Handy–Bessis bounds for the potential −0.5/r + r⁴ (three dimensions, ℓ = 1)

A particle in three dimensions has H = p² + V(r), with V = −0.5/r + r⁴ and ħ = 2m = 1. Its angular momentum is ℓ = 1. Bound the lowest level of this sector, E₀.

Bounds, including derived ones, are rounded outwards (lower ones down, upper ones up). Widths and widening factors come from the printed numbers.

The reduced radial function u obeys −u″ + Uu = Eu, with U = 2r⁻² − 0.5r⁻¹ + r⁴, and vanishes at the origin like r². The lowest state has no node, so μₜ = ∫rᵗ Gu dr, with G = r², are the moments of a positive measure. For a test function Gh, (H − E)Gh = GR with
  R = −h″ − 4r⁻¹h′ + (r⁴ − 0.5r⁻¹ − E)h.
At E = E₀, ∫GRu dr = 0. Taking h = rᵗ gives
  μₜ₊₄ − Eμₜ − 0.5μₜ₋₁ − t(t + 3)μₜ₋₂ = 0
With μ₀ = 1, in terms of E, μ₁, μ₋₁, μ₂ and μ₃,
  μ₄ = E + 0.5μ₋₁
  μ₅ = 0.5 + Eμ₁ + 4μ₋₁
  μ₆ = 10 + 0.5μ₁ + Eμ₂
  μ₇ = 18μ₁ + 0.5μ₂ + Eμ₃

Their Hankel matrix must be positive, also when weighted by r⁻¹. For instance,
  μ₂μ₄ − μ₃² = Eμ₂ + 0.5μ₂μ₋₁ − μ₃² ≥ 0
  μ₃μ₅ − μ₄² = −E² + 0.5μ₃ − Eμ₋₁ + Eμ₁μ₃ + 4μ₃μ₋₁ − 0.25μ₋₁² ≥ 0
Where that fails, some h has R > 0, which the integral above forbids at E₀. At E = 5,
  h = r² − 4r + 4.3
  h′ = 2r − 4
  h″ = 2
  R = r⁶ − 4r⁵ + 4.3r⁴ − 5r² + 19.5r − 29.5 + 13.85r⁻¹
R is positive for r > 0, with minimum 0.11 at r ≈ 1.07. As h > 0 too, the local energy E + R/h exceeds E, and E₀ > 5 (Barta).
At E = 7.6,
  h = r⁴ − 6r³ + 11r² − 3.4r − 5.15
  h′ = 4r³ − 18r² + 22r − 3.4
  h″ = 12r² − 36r + 22
  R = r⁸ − 6r⁷ + 11r⁶ − 3.4r⁵ − 12.75r⁴ + 45.1r³ − 108.6r² + 128.34r − 69.16 + 16.175r⁻¹
R is positive for r > 0, with minimum 0.012 at r ≈ 1.45. Here h changes sign at r ≈ 1.93. Kept only where h < 0, so that hR < 0, the test function is a trial state of energy below E, so E₀ < 7.6.
The table has the best bounds found as more moments are used, each with an exactly checked h. Diagonalization guides the search for E. The interval's width is relative to the first excitation energy in this sector, E₁ − E₀ ≈ 8.91.

moments up to | matrix size | E₀ | width | seconds
r⁴ | 3 | none | — | 0.03
r⁶ | 4 | ≥ 5.5 | — | 0.04
r⁸ | 5 | [5.5, 7.3] | 0.20 | 0.05
r¹⁰ | 6 | [6.48, 6.89] | 0.046 | 0.06
r¹² | 7 | [6.551, 6.632] | 0.0091 | 0.07
r¹⁴ | 8 | [6.593, 6.610] | 0.0019 | 0.08
r¹⁶ | 9 | [6.5990, 6.6021] | 3.5×10⁻⁴ | 0.1
r²⁰ | 11 | [6.600589, 6.600683] | 1.1×10⁻⁵ | 0.1
r²⁴ | 13 | [6.6006323, 6.6006352] | 3.3×10⁻⁷ | 0.2

With moments up to r¹⁰: leaving out the matrix weighted by r⁻¹ widens the interval to [4.4, 10.5], by a factor of 15. Any positive factor may multiply both the measure and the test function, which changes the recursion. With moments up to r¹⁰, and factors scaled to the diagonalized state's size:

factor | E₀ | width
exp(−r) | [6.46, 6.79] | 0.037
exp(−2r) | [6.37, 6.67] | 0.034
exp(−6r) | [6.24, 7.09] | 0.095
exp(−0.4r²) | [6.54, 6.641] | 0.011
exp(−r²) | [6.5976, 6.624] | 0.0030
exp(−2r²) | [6.20, 6.90] | 0.079

With the factor exp(−r²),
  R = −h″ + (4r − 4r⁻¹)h′ + (r⁴ − 4r² + 10 − 0.5r⁻¹ − E)h
  μₜ₊₄ − 4μₜ₊₂ + [2(2t + 5) − E]μₜ − 0.5μₜ₋₁ − t(t + 3)μₜ₋₂ = 0
At E = 6.4,
  h = r⁴ − 8r³ + 18r² − 10r + 21
  h′ = 4r³ − 24r² + 36r − 10
  h″ = 12r² − 48r + 36
  R = r⁸ − 8r⁷ + 14r⁶ + 22r⁵ − 31.4r⁴ − 85.3r³ + 100.8r² + 59r − 99.4 + 29.5r⁻¹
R is positive for r > 0, with minimum 0.47 at r ≈ 1.29. Also h > 0, so E₀ > 6.4.
At E = 6.65,
  h = r⁴ − r³ − 2.2r² + 0.7r − 10
  h′ = 4r³ − 3r² − 4.4r + 0.7
  h″ = 12r² − 6r − 4.4
  R = r⁸ − r⁷ − 6.2r⁶ + 4.7r⁵ + 18.15r⁴ − 18.65r³ − 12.47r² + 24.245r − 11.85 + 2.2r⁻¹
R is positive for r > 0, with minimum 0.055 at r ≈ 0.870. Here h changes sign at r ≈ 2.46, so E₀ < 6.65.

moments up to | E₀ with this factor | width | seconds
r⁴ | none | — | 0.03
r⁶ | [6.0, 7.5] | 0.17 | 0.04
r⁸ | [6.45, 6.635] | 0.021 | 0.05
r¹⁰ | [6.5976, 6.624] | 0.0030 | 0.07
r¹² | [6.5981, 6.6016] | 3.9×10⁻⁴ | 0.07
r¹⁴ | [6.60039, 6.60080] | 4.6×10⁻⁵ | 0.09
r¹⁶ | [6.600620, 6.600677] | 6.4×10⁻⁶ | 0.1
r²⁰ | [6.60063328, 6.6006342] | 1.0×10⁻⁷ | 0.2

E₀ is concave in the coefficient of r⁻¹ in V, with slope ⟨r⁻¹⟩. The same method gives E₀ ≥ 6.3954665 at −0.7 and E₀ ≥ 6.8046209 at −0.3. The chords to E₀ ≤ 6.6006342 at −0.5 put ⟨r⁻¹⟩ in [1.0199, 1.0259], and diagonalization gives 1.0229.

Let E* be the lowest level for ℓ = 2. With test functions r³ exp(−r²) h,
  R = −h″ + (4r − 6r⁻¹)h′ + (r⁴ − 4r² + 14 − 0.5r⁻¹ − E)h
  μₜ₊₄ − 4μₜ₊₂ + [2(2t + 7) − E]μₜ − 0.5μₜ₋₁ − t(t + 5)μₜ₋₂ = 0
  μ₄ = −14 + E + 0.5μ₋₁ + 4μ₂
  μ₅ = 0.5 − 18μ₁ + Eμ₁ + 6μ₋₁ + 4μ₃
  μ₆ = −42 + 4E + 0.5μ₁ + 2μ₋₁ − 6μ₂ + Eμ₂
At E = 10.25,
  h = r⁴ − 7r³ + 14r² − 9.2r + 12
  h′ = 4r³ − 21r² + 28r − 9.2
  h″ = 12r² − 42r + 28
  R = r⁸ − 7r⁷ + 10r⁶ + 18.8r⁵ − 24.25r⁴ − 73.95r³ + 84r² + 89.7r − 146.4 + 49.2r⁻¹
R is positive for r > 0, with minimum 0.21 at r ≈ 1.45. Also h > 0, so E* > 10.25.
At E = 10.55,
  h = r⁴ + 20r³ − 44r² + 3r − 90
  h′ = 4r³ + 60r² − 88r + 3
  h″ = 12r² + 120r − 88
  R = r⁸ + 20r⁷ − 48r⁶ − 77r⁵ + 105.45r⁴ + 296.5r³ − 189.8r² − 435.65r + 304 + 27r⁻¹
R is positive for r > 0, with minimum 0.77 at r ≈ 1.10. Here h changes sign at r ≈ 2.53, so E* < 10.55.
Moments up to r²⁰ put E* in [10.41734888, 10.4173499], and E* − E₀ in [3.81671468, 3.81671662].